Bounds on the magnetization curve of the spin-1/2 Heisenberg antiferromagnet on a 1/9-depleted square lattice, J = (1, 3/4, 1)

Spins 1/2 sit on an infinite square lattice with 1/9 of its sites removed. Its 2D cell has eight sites (A1 to A4, B1 to B4), and B1(1,0) is B1 shifted by (1,0) cells. Each cell's 14 bonds form three symmetry classes:
class 1, J₁ = 1: A1–B1(1,0), A1–B2, A2–B2(0,1), A2–B3(1,0), A3–B1, A3–B4, A4–B3, A4–B4(0,1) (making octagons)
class 2, J₂ = 3/4: B1–B3, B2–B4 (making dimers)
class 3, J₃ = 1: A1–A2, A1–A3, A2–A4, A3–A4 (making squares)
H = Σ J Sᵢ·Sⱼ − h Σ Sᶻᵢ counts each bond once, with ħ = 1. Bound the ground-state energy per site e at every h ≥ 0, and the field h* at which all spins become polarized.

Decimal bounds and ranges are rounded outwards (lower ends down, upper ends up). Gaps and the trial energy's size come from the rounded bounds.

Let c₁, c₂, c₃ be the mean of ⟨S·S⟩ over each class, and m that of ⟨Sᶻ⟩, which by site letter is m = (1/2)m(A) + (1/2)m(B). Then e = c₁ + (3/16)c₂ + (1/2)c₃ − hm. A piece with total spin T has Tᶻ ≤ T, so any rising line under its levels, plotted against T, is an operator inequality in Tᶻ. Averaged over the piece's symmetry copies, it holds for these means in any state. S₁, S₂, … are a piece's spins as listed, and a sum of spins shares its letter with its quantum number.

The bond A1–B1(1,0) has levels −3/4, 1/4 at T = 0, 1, so c₁ ≥ max[−3/4, m(A) + m(B) − 3/4].
The bond B1–B3 likewise gives c₂ ≥ max[−3/4, 2m(B) − 3/4].
The bond A1–A2 likewise gives c₃ ≥ max[−3/4, 2m(A) − 3/4].
(a) On the four-arm star {A1, A2, A3, B2, B1(1,0)}, K = S₂+S₃+S₄+S₅ and T = S₁+K give S₁·K = (1/2)T(T+1) − (1/2)K(K+1) − 3/8. Its lowest level for each T is −1, −3/2, 1 at T = 1/2, 3/2, 5/2, and Tᶻ averages to 3m(A) + 2m(B). So
  2c₁ + 2c₃ ≥ max[−3/2, (15/2)m(A) + 5m(B) − 21/4].
(b) On the two-arm star {A1, B2, B1(1,0)}, K = S₂+S₃ and T = S₁+K give S₁·K = (1/2)T(T+1) − (1/2)K(K+1) − 3/8. Its lowest level for each T is −1, 1/2 at T = 1/2, 3/2, and Tᶻ averages to m(A) + 2m(B). So
  2c₁ ≥ max[−1, (3/2)m(A) + 3m(B) − 7/4].
(c) On the square {A1, B4, A3, B2} (opposite corners first), K = S₁+S₂, L = S₃+S₄ and T = K+L give K·L = (1/2)T(T+1) − (1/2)L(L+1) − (1/2)K(K+1). Its lowest level for each T is −2, −1, 1 at T = 0, 1, 2, and Tᶻ averages to 2m(A) + 2m(B). So
  2c₁ + c₂ + c₃ ≥ max[−2, 2m(A) + 2m(B) − 2, 4m(A) + 4m(B) − 3].
(d) On the three-arm star {B1, A3, B3, A1(−1,0)}, K = S₂+S₃+S₄ and T = S₁+K give S₁·K = (1/2)T(T+1) − (1/2)K(K+1) − 3/8. Its lowest level for each T is −3/4, −5/4, 3/4 at T = 0, 1, 2, and Tᶻ averages to 2m(A) + 2m(B). So
  2c₁ + c₂ ≥ max[−5/4, 4m(A) + 4m(B) − 13/4].

Minimizing e under these, with c₁ ≤ 1/4, c₂ ≤ 1/4, c₃ ≤ 1/4, |m(A)| ≤ 1/2 and |m(B)| ≤ 1/2, gives a broken line:
h | optimal c₁, c₂, c₃ | optimal m(A), m(B) | e ≥
0 to 11/8 | −1/2, −1/4, −1/4 | 1/4, 0 | −43/64 − (1/8)h
11/8 to 9/4 | −2/7, −1/28, −13/28 | 1/7, 9/28 | −235/448 − (13/56)h
9/4 to 13/4 | −1/4, −1/24, −1/2 | 1/8, 17/48 | −65/128 − (23/96)h
13/4 to 43/12 | −1/4, −1/12, −5/12 | 1/6, 1/3 | −91/192 − (1/4)h
above 43/12 | 1/4, 1/4, 1/4 | 1/2, 1/2 | 27/64 − (1/2)h
As e is concave in h, and its slope is at least −1/2, only the corners need proof, each by a positive combination of the inequalities:
  h = 0: e = (1/2)(c₁ + c₃) + (1/8)c₁ + (3/16)(2c₁ + c₂) ≥ −3/8 − 1/16 − 15/64 = −43/64
  h = 11/8: e = (5/16)(c₁ − m(A) − m(B)) + (5/16)(c₁ + c₃) + (3/16)(2c₁ + c₂ + c₃ − 2m(A) − 2m(B)) ≥ −15/64 − 15/64 − 3/8 = −27/32
  h = 9/4: e = (3/16)(c₃ − 2m(A)) + (1/8)(c₁ + c₃) + (1/8)(4c₁ − 3m(A) − 6m(B)) + (3/16)(2c₁ + c₂ + c₃ − 2m(A) − 2m(B)) ≥ −9/64 − 3/32 − 7/16 − 3/8 = −67/64
  h = 13/4: e = (5/48)(c₂ − 2m(B)) + (5/12)(c₃ − 2m(A)) + (5/24)(4c₁ − 3m(A) − 6m(B)) + (1/12)(2c₁ + c₂ + c₃ − 2m(A) − 2m(B)) ≥ −5/64 − 5/16 − 35/48 − 1/6 = −247/192
  h = 43/12: e = (1/6)(c₁ − m(A) − m(B)) + (3/16)(c₂ − 2m(B)) + (1/2)(c₃ − 2m(A)) + (5/24)(4c₁ − 3m(A) − 6m(B)) ≥ −1/8 − 9/64 − 3/8 − 35/48 = −263/192

Trial states give upper bounds. In the cone state the spins have azimuth 0° at A1, 180° at A2, 180° at A3, 0° at A4, 0° at B1, 180° at B2, 180° at B3, 0° at B4, advancing by 180° and 180° per cell along the axes, and one polar angle θ. So e ≤ −(27/64) sin²θ + (27/64) cos²θ − (1/2)h cos θ, which is least at cos θ = (8/27)h, up to 1.
State 1 has each class-3 square at its lowest level with T = Tᶻ = 1, shared equally by its sites, and the other spins up: c₁ = 1/8, c₂ = 1/4, c₃ = −1/4 and m = 3/8, so e ≤ 3/64 − (3/8)h.
State 2 has all spins up: c₁ = 1/4, c₂ = 1/4, c₃ = 1/4 and m = 1/2, so e ≤ 27/64 − (1/2)h.

The pieces are added one at a time below. Gaps are relative to 0.421, the size of the trial energy at h = 0. The last column is what the inequalities allow once e is at most the trial energy, before that is rounded.
h | e ≥ from bonds | with (a) | with (b) | with (c) | with (d) | e ≤ | gap | m over its saturated value
0 | −1.266 | −0.891 | −0.766 | −0.766 | −0.672 | −0.421 (cone) | 60% | ≤ 0.53
1 | −1.266 | −0.891 | −0.891 | −0.797 | −0.797 | −0.495 (cone) | 72% | ≤ 0.68
2 | −1.266 | −1.016 | −1.016 | −0.989 | −0.989 | −0.718 (cone) | 64% | 0.04 to 0.83
3 | −1.329 | −1.287 | −1.235 | −1.227 | −1.227 | −1.088 (cone) | 33% | 0.30 to 0.97

Above h = 43/12 the lower bound equals the polarized state's energy, so h* ≤ 43/12. The cone is lower than that state up to h = 27/8. Small tilts εu, with u = 2, −2, −2, 2, 1, −1, −1, 1 on A1, A2, A3, A4, B1, B2, B3, B4 and reversed with each step along the first or second axis, do better. As Σ(uᵢ − uⱼ)² is 72, 8 and 64 by class, they change a cell's energy by ε²/2 times hΣSᵢuᵢ² − ΣJSᵢSⱼ(uᵢ − uⱼ)² = 10h − 71/2, which is negative for h < 71/20. So 3.550 ≤ h* ≤ 3.584.